Intensity-dependent Rabi model: lowest level of a sector

A doublet (σz = ±1, σ₊ = σ₋† = |↑⟩⟨↓|) couples to an untruncated oscillator a. In units of a's quantum,
H = a†a + 0.25σz + 0.3(a√(a†a) + √(a†a)a†)(σ₊ + σ₋).
Enclose the lowest energy E among the states that H connects to |0,↓⟩ (no quanta).

Bounds are rounded outwards (lower ones down, upper ones up). Gaps, misses and percentage errors come from the printed numbers.

a√(a†a)σ₊ annihilates |0,↓⟩, and √(a†a)a†σ₊ and √(a†a)a†σ₋ alternately generate |0,↓⟩, |1,↑⟩, |2,↓⟩, |3,↑⟩, |4,↓⟩, …. In this chain d(n) = ⟨n|H|n⟩ and β(n) = ⟨n−1|H|n⟩², counting sites from 0.
|2j,↓⟩: d(2j) = 2j − 0.25, β(2j) = 0.09(2j)².
|2j+1,↑⟩: d(2j+1) = (2j+1) + 0.25 = 2j + 1.25, β(2j+1) = 0.09(2j+1)².
Thus d = −0.25, 1.25, 1.75, 3.25, 3.75, 5.25, 5.75, 7.25, … and β = 0, 0.09, 0.36, 0.81, 1.44, 2.25, 3.24, 4.41, ….

For any weight q > 0, a link can lower the energy by at most qψ(n)² + (β/q)ψ(n−1)², by a completed square. So H ≥ diag R, with R(n) = d(n) − q(n) − β(n+1)/q(n+1) and q(0) = 0. The weights q(2j) = 0.9(2j) and q(2j+1) = 0.9(2j+1) give
R(2j) = 2j − 0.25 − 0.9(2j) − 0.1(2j+1) = −0.35,
R(2j+1) = 2j + 1.25 − 0.9(2j+1) − 0.1(2j+2) = 0.15.
So R = −0.35, 0.15, −0.35, 0.15, −0.35, … and E ≥ R(0) = −0.35.

Now keep sites 0 to 3 exact. For the tail, q(2j) = 0.8(2j) and q(2j+1) = 0.8(2j+1) give
R(2j) = 2j − 0.25 − 0.8(2j) − 0.1125(2j+1) = 0.175j − 0.3625,
R(2j+1) = 2j + 1.25 − 0.8(2j+1) − 0.1125(2j+2) = 0.175j + 0.225.
Beyond site 3, R(n) ≥ R(4) = −0.0125 ≥ x = −0.316, so there the pivots of H − x, eliminated inwards by p(n) = d(n) − x − β(n+1)/p(n+1), are at least q(n). From q(4) = 3.2, rounding down:
p(3): 3.566 − 1.44/3.2 → 3.116
p(2): 2.066 − 0.81/3.116 → 1.806
p(1): 1.566 − 0.36/1.806 → 1.3666
p(0): 0.066 − 0.09/1.3666 → 0.0001
All are positive, so E ≥ −0.316. The state ψ = (50, −11, 4, −1) has Σψ² = 2638 and Σdψ² = −625 + 151.25 + 28 + 3.25 = −442.5, and the links subtract 2(550√0.09 + 44√0.36 + 4√0.81) ≥ 390, so ⟨H⟩ ≤ (−442.5 − 390)/2638 ≤ −0.3155.

The coupling lowers the level by S = d(0) − E ≈ 0.0658. Each row is a separate certificate, whose pivots keep more digits than the worked ones.
last site kept | lower (pivots) | upper (chain cut there) | gap/S | time
1 | −0.3171 | −0.3077 | 0.14 | 3 ms
2 | −0.3163 | −0.3147 | 0.024 | 4 ms
3 | −0.31587 | −0.31569 | 0.0027 | 4 ms
4 | −0.315845 | −0.315822 | 3.5e-4 | 3 ms
6 | −0.31583981 | −0.31583948 | 5.0e-6 | 4 ms
7 | −0.315839746 | −0.315839710 | 5.5e-7 | 4 ms

The bound −0.35 misses by 52% of S, of which 67% is ⟨R⟩ − R(0) and 33% the dropped squares. Uncertified, ⟨a†a⟩ ≈ 0.0572 and ⟨σz⟩ ≈ −0.908.

Second-order perturbation theory about site 0 gives −0.25 − 0.09/1.5 ≈ −0.3100, which is too high by 8.9% of S. Fourth order adds (0.09/1.5²)(0.09/1.5 − 0.36/2) ≈ −0.0048, and the sum, −0.3148, is too high by 1.6% of S. Without the odd links (rotating-wave approximation) the lowest level is the unpaired |0,↓⟩, at −0.25, which is too high by 100% of S.

With the couplings scaled by λ, new round weights, and the miss and S taken from each row's upper bound:
λ | bound from the least R | E | its miss/S
0.25 | −0.25625 | [−0.25377, −0.25376] | 66%
0.5 | −0.27500 | [−0.26532, −0.26531] | 63%
1.5 | −0.574 | [−0.430, −0.429] | 81%